Density-matrix bounds for PCO as O–C–P bends, (7e, 6o)

The model geometry is linear, with these bond lengths in Å: C–O 1.16; C–P 1.66. From there the angle O–C–P is set to θ = 90°, 105°, 120°, 135°, 150°, 165° and 180°. At each point H is the Coulomb Hamiltonian of 7 electrons in the 6 natural orbitals of a ²A′ CASSCF/cc-pVDZ solution, with 11 inner orbitals (10 a′, 1 a″) kept full. This finite model is defined by its integrals in double precision, and its lower bounds say nothing about the continuum.

Orbitals at 165° (Cs labels; main atomic weights):
1 (a″): π(C–P); P 3p 53%, C 2p 40%
2 (a″): mixed π; O 2p 74%, P 3p 21%
3 (a′): in-plane π(C–O); O 2p 63%, C 2p 34%
4 (a′): mixed; P 3p 79%, O 2p 12%
5 (a″): π*(C–O, C–P); C 2p 54%, P 3p 23%
6 (a′): in-plane π*(C–O, C–P); C 2p 54%, O 2p 23%

E(θ) is H's lowest doublet eigenvalue, in millihartree (mEh) from −453.423 hartree. The correlation energy will mean its depth below Φ, the high-spin determinant of these orbitals with most weight in that state. How do the lower bounds hold up along this path, and what do they prove about its shape?

Energy bounds are rounded outwards (lower ones down, upper ones up). The gaps and percentages that follow come from the printed numbers.

⟨H⟩ is linear in the one- and two-electron density matrices (the moments), so its minimum under conditions that every state obeys is a lower bound, here certified in interval arithmetic. The minimizing moments are called the optimum. With annihilators a, occupations n = a†a and their total N, ⟨B†B⟩ ≥ 0 for any linear combination B of monomials aa (D), a†a† (Q) or a†a (G). For aaa (T1) or a†aa (T2), the three-electron terms cancel in ⟨B†B + BB†⟩ ≥ 0. With S_z = S = 1/2, the sum rules are ⟨X(N↑ − 4)⟩ = ⟨X(N↓ − 3)⟩ = ⟨XS₊⟩ = 0 for X = 1 or a†a.

Full CI gives the trial state Ψ (²A′), which is numerically exact, so the gaps below are the lower bounds' own slack.
θ | natural occupations | weight of Φ | correlation energy | E ≤
90° | 1.99 1.96 1.95 1.00 0.05 0.05 | 0.94 | 75.8 | 46.119
105° | 1.98 1.96 1.91 1.00 0.09 0.06 | 0.92 | 88.6 | 27.445
120° | 1.98 1.96 1.92 1.00 0.08 0.07 | 0.92 | 89.9 | −18.683
135° | 1.98 1.96 1.93 1.00 0.07 0.06 | 0.93 | 87.8 | −51.293
150° | 1.98 1.96 1.94 1.00 0.06 0.06 | 0.93 | 85.5 | −72.121
165° | 1.98 1.96 1.94 1.00 0.06 0.05 | 0.94 | 83.9 | −83.769
180° | 1.98 1.96 1.94 1.00 0.06 0.05 | 0.94 | 83.3 | −87.525

Lower bounds, with each gap as a share of the correlation energy:
θ | DQ | DQG | DQG+T1 | DQG+T1+T2
90° | −199 (323%) | 38.11 (11%) | 42.57 (4.7%) | 45.494 (0.82%)
105° | −244 (306%) | 16.46 (12%) | 23.20 (4.8%) | 26.788 (0.74%)
120° | −293 (305%) | −30.00 (13%) | −23.88 (5.8%) | −19.501 (0.91%)
135° | −327 (314%) | −62.72 (13%) | −56.49 (5.9%) | −52.084 (0.90%)
150° | −347 (321%) | −84.02 (14%) | −77.48 (6.3%) | −72.876 (0.88%)
165° | −358 (327%) | −96.24 (15%) | −89.46 (6.8%) | −84.507 (0.88%)
180° | −362 (330%) | −100.26 (15%) | −93.40 (7.1%) | −88.262 (0.88%)
mean seconds | 0.1 | 0.3 | 0.5 | 3.1

Next is the DQG optimum, uncertified. An eigenvalue is the least value of a condition's mean square over B with coefficients of norm 1 (– if above −10⁻⁵). At 135°, 150°, 165° and 180° another doublet is so close that the optimum may resemble a mixture of states.
θ | DQG gap | largest difference from Ψ's occupations | T1 eigenvalue | T2 eigenvalue | gap closed by T1
90° | 8.009 | 0.020 | −0.011 | −0.015 | 56%
105° | 10.985 | 0.046 | −0.017 | −0.027 | 61%
120° | 11.317 | 0.043 | −0.014 | −0.024 | 54%
135° | 11.427 | 0.11 | −0.014 | −0.022 | 55%
150° | 11.899 | 0.22 | −0.014 | −0.021 | 55%
165° | 12.471 | 0.33 | −0.015 | −0.020 | 54%
180° | 12.735 | 0.38 | −0.015 | −0.020 | 54%

At 90°, Ψ has the leading weights |222100⟩ 0.942, |211111⟩ 0.016, |202120⟩ 0.0087 (digits are occupations of that point's natural orbitals, in order). The DQG optimum violates T1, for example on orbitals 3 [in-plane π(C–O)], 4 [in-plane π*(C–O, C–P)] and 6 [nonbonding]. For B = a₆↓a₄↓a₃↓ (braces are anticommutators), {B†, B} = n₃↓n₄↓n₆↓ + (1−n₃↓)(1−n₄↓)(1−n₆↓) = 1 − n₃↓ − n₄↓ − n₆↓ + n₃↓n₄↓ + n₃↓n₆↓ + n₄↓n₆↓ has the rounded mean 0.000 in Ψ, but −0.004 in that optimum. Alone, this inequality, the better of two tried, gives E ≥ 38.28, closing 2.1% of the gap.

At 165°, Ψ has the leading weights |222100⟩ 0.936, |211111⟩ 0.011, |220102⟩ 0.011. The DQG optimum violates T1, for example on orbitals 3 [in-plane π(C–O)], 4 [mixed] and 6 [in-plane π*(C–O, C–P)]. For B = a₆↓a₄↓a₃↓, {B†, B} = n₃↓n₄↓n₆↓ + (1−n₃↓)(1−n₄↓)(1−n₆↓) = 1 − n₃↓ − n₄↓ − n₆↓ + n₃↓n₄↓ + n₃↓n₆↓ + n₄↓n₆↓ has the rounded mean 0.000 in Ψ, but −0.013 in that optimum. Alone, this inequality gives E ≥ −95.61, closing 5.1% of the gap.

That optimum also violates T2, for example on orbitals 2 [mixed π], 4 [mixed] and 5 [π*(C–O, C–P)]. For B = a†₄↓a₅↑a₂↑, {B†, B} = n₂↑(1−n₄↓)n₅↑ + (1−n₂↑)n₄↓(1−n₅↑) = n₄↓ − n₂↑n₄↓ + n₂↑n₅↑ − n₄↓n₅↑ has the mean 0.009 in Ψ, but −0.008 in that optimum. Alone, this inequality gives E ≥ −96.17, closing 0.6% of the gap.

At 180°, where the DQG gap is largest in mEh, Ψ has the leading weights |222100⟩ 0.937, |211111⟩ 0.011, |220102⟩ 0.011. The DQG optimum violates T1, for example on orbitals 3 [π(C–O)], 4 [mixed π] and 6 [π*(C–O, C–P)]. For B = a₆↓a₄↓a₃↓, {B†, B} = n₃↓n₄↓n₆↓ + (1−n₃↓)(1−n₄↓)(1−n₆↓) = 1 − n₃↓ − n₄↓ − n₆↓ + n₃↓n₄↓ + n₃↓n₆↓ + n₄↓n₆↓ has the rounded mean 0.000 in Ψ, but −0.013 in that optimum. Alone, this inequality gives E ≥ −99.62, closing 5.0% of the gap.

That optimum also violates T2, for example on orbitals 4 [mixed π] and 5, 6 [π*(C–O, C–P)]. For B = a†₅↑a₆↓a₄↓, {B†, B} = n₄↓(1−n₅↑)n₆↓ + (1−n₄↓)n₅↑(1−n₆↓) = n₅↑ − n₄↓n₅↑ + n₄↓n₆↓ − n₅↑n₆↓ has the mean 0.020 in Ψ, but −0.008 in that optimum. Alone, this inequality gives E ≥ −100.20, closing 0.5% of the gap.

One point's lower bound and another's upper bound enclose E(90°) − E(180°), which the trial energies put at 133.644.
conditions | at least | at most | width over that
DQG | 38.11 − (−87.525) = 125.635 | 46.119 − (−100.26) = 146.379 | 16%
DQG+T1 | 42.57 − (−87.525) = 130.095 | 46.119 − (−93.40) = 139.519 | 7.1%
DQG+T1+T2 | 45.494 − (−87.525) = 133.019 | 46.119 − (−88.262) = 134.381 | 1.0%
DQG+T1+T2 proves that 180° is the lowest of these points in this orbital space, whereas DQG+T1 cannot rule out 165°.